One electron in He₂H⁴⁺, with neighbouring nuclei 0.5 bohr apart

Nuclei of charges 2, 1 and 2 are fixed in that order on a line, 0.5 bohr apart. In atomic units and in the continuum, an electron has h = −∇²/2 − Σ Zₖ/rₖ. Bound its lowest level E.

Final and intermediate bounds are rounded outwards (lower ones down, upper ones up), with their coefficients and those of P rounded in the safe direction. Gaps come from the printed bounds.

1. The united atom. With kinetic shares 2/5, 1/5, 2/5, h is an average of atoms of charge 5, so E ≥ −5²/2 = −12.5.

2. One function on each nucleus. With K = (κ² − ∇²)/2, each 1/rₖ is K/κ on e^(−κrₖ) and at most K/(2κ) on its K-orthogonal complement (Coulomb Sturmians). In K's inner product their normalized overlap is S = (1 + κd)e^(−κd) at distance d. So h's nth level is at least −κ²/2 if Σ Zₖ + λₙ ≤ 2κ, where λₙ is the nth largest eigenvalue of SₖₗZₗ.
At κ = 3.83, S is at most 0.4296 (d = 0.5) and 0.1049 (d = 1), and λ₁ is at most the largest row sum with the weights 0.96, 1, 0.96:
nuclei 1 and 3: 2 + (0.4296 + 1.92·0.1049)/0.96 ≤ 2.658
nucleus 2: 1 + 3.84·0.4296 ≤ 2.650
As 5 + 2.658 ≤ 2·3.83, E ≥ −3.83²/2 ≥ −7.335.

3. Sharing between pairs of nuclei. Take a charge 1/2 from each end of 1–2, 2–3 and a charge 3/2 from each end of 1–3, and share the kinetic energy in proportion to charge. That makes h an average of diatomics h′ with charges 5/2 and 5/2. Let R be a diatomic's length, and r₁ and r₂ the distances to its ends. Put ξ = (r₁ + r₂)/R, η = (r₂ − r₁)/R, x = η² and ψ = (ξ + c)^σ·e^(−pξ)P(x), with σ = 5R/(2p) − 1. Then h′ψ/ψ + 2p²/R² = (GP/P − f)/(2r₁r₂), where y = 1/(ξ + c),
f = σ[2pc + σ + 1 − 2(p(c² − 1) + cσ)y + (σ − 1)(c² − 1)y²] and GP = (1 − x)(p²P − 2P′ − 4xP″) + 4xP′.
By Barta's inequality, P > 0 and GP ≥ P·max f prove that h′ is at least −2p²/R². P comes from the power series, and a polynomial is nonnegative on [0, 1] if its coefficients' running sums are.
R = 0.5, p = 1.03: σ = 2.5/2.06 − 1 ≈ 0.21359, and c = 0.9 gives f ≤ 0.656 + 0.002y + 0.032y² ≤ 0.666 for 0 < y ≤ 1/1.9. P = 1 + 0.19x + 0.01x² has GP − 0.666P = 0.0149 + 0.034131x + 0.002378x² − 0.010609x³, with running sums 0.0149, 0.049031, 0.051409, 0.0408. So h′ ≥ −2·1.03²/0.5² ≥ −8.488.
R = 1, p = 1.77: σ = 5/3.54 − 1 ≈ 0.41243, and c = 0.9 gives f ≤ 1.897 − 0.028y + 0.047y² ≤ 1.897 for 0 < y ≤ 1/1.9. P = 1 + 0.617x + 0.111x² has GP − 1.897P = 0.0019 − 0.0003497x + 0.4241856x² − 0.3477519x³, with running sums 0.0019, 0.0015503, 0.4257359, 0.077984. So h′ ≥ −2·1.77²/1² ≥ −6.266.
Hence E ≥ −0.4·8.488 − 0.6·6.266 ≥ −7.155.

4. A trial state. Put (1 + s)e^(−s) at nucleus 2, with s = 3.6r. Its kinetic energy is (3/14)·3.6², and its potential is 3.6·v(s), with v = 1/s − (1/s + 19/14 + 5s/7 + s²/7)e^(−2s).
Charge 1 at the centre: v = 9/14.
Charge 4 at distance 0.5: s = 1.8 and v ≥ 0.45551.
So E ≤ (3/14)·3.6² − 3.6·(9/14 + 4·0.45551) ≤ −6.096.

Result: −7.155 ≤ E ≤ −6.096. Relative to the trial state's total binding, 6.096, the gaps are 105% (united atom), 20.3% (Sturmians) and 17.4% (pairs of nuclei). A Gaussian basis gives −6.464 (uncertified), 0.691 above the lower bound and 0.368 below the upper. The nuclei repel by 4/0.5 + 4 = 12, so the total is at least 4.845, above the −2 of separated nuclei.

Second case. Nuclei of charges 2, 1 and 2 are fixed in that order on a line, 2 bohr apart.

1. The united atom. As in the last case.

2. One function on each nucleus.
At κ = 3.51, S is at most 0.0072 (d = 2) and 0.0001 (d = 4), and λ₁ is at most the largest row sum with the weights 1, 0.029, 1:
nuclei 1 and 3: 2 + 0.029·0.0072 + 2·0.0001 ≤ 2.001
nucleus 2: 1 + (4·0.0072)/0.029 ≤ 1.994
As 5 + 2.001 ≤ 2·3.51, E ≥ −3.51²/2 ≥ −6.161.

3. A ball around each nucleus. For any vector field F, −∇² ≥ div F − F². Take F outward, of size Z(1 − x²) with x = r/a, in disjoint balls of radius a, and zero outside. In a ball that leaves the potential −W, with W ≤ Z²(1 − x²)²/2 + 2Zx/a + Σ Zₖ/(dₖ − ax), summed over the other nuclei at distances dₖ. That sum is convex, so it lies below its chord. The resulting quartic is convex for x ≥ 0.6, and below that x² − x⁴/2 ≥ 0.82x². Outside the balls the attraction is harmonic, so it peaks on a surface, where it's below W. Hence E ≥ −max W.
Nuclei 1 and 3, a = 1.2: the chord runs from 1/2 + 2/4 = 1 to 1/0.8 + 2/2.8 ≤ 1.965, so
W ≤ 3 + 4.299x − 4x² + 2x⁴ ≤ max(3 + 0.6·4.299 − 0.36·3.28, 5.299) = 5.299.
Nucleus 2, a = 0.8: the chord runs from 4/2 = 2 to 4/1.2 ≤ 3.334, so
W ≤ 2.5 + 3.834x − x² + x⁴/2 ≤ max(2.5 + 0.6·3.834 − 0.36·0.82, 5.834) = 5.834.
So E ≥ −5.834.

4. A trial state. Put e^(−s) at nucleus 1, with s = 2r. Its kinetic energy is (1/2)·2², and its potential is 2·v(s), with v = 1/s − (1/s + 1)e^(−2s).
Charge 2 at the centre: v = 1.
Charge 1 at distance 2: s = 4 and v ≥ 0.24958.
Charge 2 at distance 4: s = 8 and v ≥ 0.12499.
So E ≤ (1/2)·2² − 2·(2 + 0.24958 + 2·0.12499) ≤ −2.999.

Result: −5.834 ≤ E ≤ −2.999. Relative to the trial state's total binding, 2.999, the gaps are 317% (united atom), 105% (Sturmians) and 94.5% (balls). The nuclei repel by 4/2 + 4/4 = 3, so the total is at least −2.834, which doesn't exclude binding below −2.

Third case. Nuclei of charges 2, 1 and 2 are fixed in that order on a line, 3 bohr apart.

1. The united atom. As in the last case.

2. A ball around each nucleus.
Nuclei 1 and 3, a = 1.8: the chord runs from 1/3 + 2/6 ≤ 0.6667 to 1/1.2 + 2/4.2 ≤ 1.310, so
W ≤ 2.6667 + 2.866x − 4x² + 2x⁴ ≤ max(2.6667 + 2.866²/(4·3.28), 3.5327) ≤ 3.533.
Nucleus 2, a = 1.2: the chord runs from 4/3 ≤ 1.334 to 4/1.8 ≤ 2.223, so
W ≤ 1.834 + 2.556x − x² + x⁴/2 ≤ max(1.834 + 0.6·2.556 − 0.36·0.82, 3.89) = 3.89.
So E ≥ −3.89.

3. A trial state. Put e^(−s) at nucleus 1, with s = 2r. Its kinetic energy is (1/2)·2², and its potential is 2·v(s), with v = 1/s − (1/s + 1)e^(−2s).
Charge 2 at the centre: v = 1.
Charge 1 at distance 3: s = 6 and v ≥ 0.16665.
Charge 2 at distance 6: s = 12 and v ≥ 0.083333.
So E ≤ (1/2)·2² − 2·(2 + 0.16665 + 2·0.083333) ≤ −2.666.

Result: −3.89 ≤ E ≤ −2.666. Relative to the trial state's total binding, 2.666, the gaps are 369% (united atom) and 45.9% (balls). The nuclei repel by 4/3 + 4/6 = 2, so the total is at least −1.89, above the −2 of separated nuclei.